The one-dimensional exponential model of [Li–H]⁺

Three electrons on a continuous line repel by w(r) = exp(−r/3), in atomic units. Fixed nuclei of charges 3 and 1 at x = −1.25 and 1.25 attract each with v(x) = −3 exp(−|x + 1.25|/3) − exp(−|x − 1.25|/3). E is the lowest doublet. Nuclear repulsion is not included.

Bounds, including those on v, orbital energies and Onsager's cost, are rounded outwards (lower ones down, upper ones up). Gaps and the percentage recovered come from the printed numbers.

Cutting the line at ±10 with Neumann conditions can only lower E, and v ≥ −0.186 outside. With one, two or three electrons out there, their repulsion dropped and the rest bounded as below, the energy is at least −4.731 − 0.186 = −4.917, −2.736 − 2 × 0.186 = −3.108 or −3 × 0.186 = −0.558. So a lower bound for |x| < 10 holds on the whole line, up to −4.917.

At the nuclei, v(−1.25) = −3 − exp(−5/6) = −3.435 and v(1.25) = −3 exp(−5/6) − 1 = −2.304. Inside the cuts, orbitals 1 to 5 have energies of at least −2.736, −2.015, −1.516, −1.096, −0.771. Dropping w gives E ≥ −2 × 2.736 − 2.015 = −7.487.

Onsager: w is positive definite, so the three electrons with countercharges 1.7 and 0.8 at −1.25 and 1.25 have energy ≥ 0, self-terms included. In place of their repulsion, v becomes −1.3 exp(−|x + 1.25|/3) − 0.2 exp(−|x − 1.25|/3), at a cost of ½(3 + 1.7² + 0.8²)w(0) + 1.36w(2.5) ≤ 3.857. The new levels inside the cuts give E ≥ −2 × 0.989 − 0.569 − 3.857 = −6.404, recovering 61% of w's effect (about 1.79).

A preliminary trial state gives E ≤ −5.69. Bazley's inequality w ≥ P[P(w + c)⁻¹P]⁻¹P − c holds for any projection P and shift c > 0. If P keeps the orbital products with energy under the cutoff −5.69 + 3c, all others stay at or above −5.69, and a finite matrix gives the bound. Projected singly, the pairs in the orbitals (1,1,2), even or odd under exchange, would trade means for harmonic means:
pair | number | ⟨w⟩ | 1/⟨1/(w + 0.2)⟩ − 0.2
(1,1) even | 1 | 0.759 | 0.728
(1,2) odd | 1.5 | 0.604 − 0.079 ≈ 0.525 | 0.495
(1,2) even | 0.5 | 0.604 + 0.079 ≈ 0.683 | 0.636
First order is about −7.487 + 0.759 + 1.5 × 0.525 + 0.5 × 0.683 ≈ −5.599. The cutoff −5.09 keeps 24 doublets and gives −5.708. The best trial state's main configurations in the first eight orbitals have these uncertified weights.
orbitals | energy | in that matrix's lowest state | in the best trial state
(1,1,2) | −2 × 2.736 − 2.015 = −7.487 | 0.8645 | 0.8623
(1,1,4) | −2 × 2.736 − 1.096 = −6.568 | 0.0512 | 0.0525
(1,1,3) | −2 × 2.736 − 1.516 = −6.988 | 0.0467 | 0.0463
(1,2,3) | −2.736 − 2.015 − 1.516 = −6.267 | 0.0336 | 0.0342
(1,2,2) | −2.736 − 2 × 2.015 = −6.766 | 0.0016 | 0.0013
(1,1,5) | −2 × 2.736 − 0.771 = −6.243 | 0.0009 | 0.0009
(1,2,4) | −2.736 − 2.015 − 1.096 = −5.847 | 0.0003 | 0.0004
all others | – | 0.0012 | 0.0021

Rayleigh–Ritz with walls at ±10 gives upper bounds, and gaps are relative to w's effect, 1.79.
c | cutoff | Neumann states | lower | upper | gap | time
0.2 | −5.09 | 24 | −5.7072 | −5.6988 | 0.47% | 50 ms
0.5 | −4.19 | 67 | −5.7029 | −5.6998 | 0.17% | 60 ms
1 | −2.69 | 230 | −5.7014 | −5.7002 | 0.067% | 0.11 s
2 | 0.31 | 1092 | −5.70079 | −5.70047 | 0.018% | 0.88 s
With fewer states, Neumann cuts at ±3 give −5.870 inside but only −6.720 outside, and walls there give −5.470. Neumann cuts at ±6 give −5.702 inside and −5.437 outside, and walls there give −5.700. Altogether −5.70079 ≤ E ≤ −5.70047.

Moving the two nuclei gives:
distance | nuclear repulsion | that plus E
1.5 | 3w(1.5) = 1.8196 | [−4.21302, −4.21240]
2 | 3w(2) = 1.5403 | [−4.32610, −4.32553]
2.5 | 3w(2.5) = 1.303795 | [−4.39700, −4.39667]
3 | 3w(3) = 1.1036 | [−4.44040, −4.43987]
4 | 3w(4) = 0.7908 | [−4.4767, −4.4755]
The total falls at each step outwards.